Barta's bound for the Heisenberg model on a 10-site fragment of the simple cubic lattice

For 10 spins 1/2, H = Σ Sᵢ·Sⱼ over 14 bonds: 1–2, 1–3, 1–5, 2–4, 2–6, 3–4, 3–7, 4–8, 5–6, 5–7, 6–8, 7–8, 8–9, 8–10. Bound the lowest energy E with total Sᶻ = 1, and the step from E to the lowest energy with Sᶻ = 2.

Bounds are rounded outwards (lower ones down, upper ones up) unless marked “about”. Errors and the step's range come from the printed bounds.

Rotating the sublattice {2,3,5,8} by π about z (Marshall) makes every exchange element −1/2, so E ≥ min Hψ/ψ for any ψ > 0 on the 210 configurations with 4 spins down. By Lieb–Mattis the ground state has spin (6 − 4)/2 = 1, so E is its energy. If a counts antiparallel bonds, ψ = 1 has Hψ/ψ = 3.5 − a. As a is at most 14 and averages 14×2×4×6/(10×9) = 112/15, −10.5 ≤ E ≤ −3.966.

Take ψ = tᵃ with t = 1.3. Exchanging an antiparallel bond's spins adds −½t^(the change in a) to the diagonal energy. The worst configuration at each a:
a | configurations | down spins of the worst | Hψ/ψ
14 | 1 | {2,3,5,8} | −3.5 − ½(11t⁻⁴ + 3t⁻⁶) ≥ −5.737
12 | 1 | {1,4,6,7} | −2.5 − ½(3t⁻² + 9t⁻⁴) ≥ −4.964
10 | 31 | {1,4,6,8} | −1.5 − ½(t² + 4 + 4t⁻² + t⁻⁴) ≥ −5.704
8 | 91 | {3,4,6,8} | −0.5 − ½(3t² + 5) ≥ −5.535
6 | 80 | {2,4,6,8} | 0.5 − ½(3t⁴ + t² + 2) ≥ −5.630
4 | 6 | {1,2,3,4} | 1.5 − ½(t⁶ + 3t⁴) ≥ −5.198
So E ≥ −5.737. Raising t worsens the row a = 6, and lowering it a = 14. Numerically, those values of a hold 4.5% and 33% of the true state's weight.

For comparison, H is the sum of the stars of 3 and 5 bonds around {2,3,5,8}, with the minima −(3 + 2)/4 and −(5 + 2)/4, so E ≥ −3×1.25 − 1.75 = −5.5.

The eigenvector certifies −5.22601 ≤ E ≤ −5.22600. Barta's and Rayleigh's bounds, each optimized, with parameters counted after symmetry and errors relative to that upper end:
  tᵃ (1 parameter): −5.701 (9.1%) and −4.918 (5.9%)
  a factor per bond and site (8 parameters): −5.430 (3.9%) and −5.169 (1.1%)
  + pairs at distance 2 (13 parameters): −5.412 (3.6%) and −5.199 (0.52%)
  + all pairs (13 parameters): −5.412 (3.6%) and −5.199 (0.52%)
Rayleigh's best t is about 1.400, and at its unrounded value Barta's bound is about −8.0.

With 3 spins down, such functions give [−4.296, −4.1893]. So by them alone the step lies between −4.296 + 5.199 = 0.903 and −4.1893 + 5.412 = 1.2227. That sector's eigenvector certifies [−4.19519, −4.19518], and the two eigenvectors narrow the difference to [1.03081, 1.03083].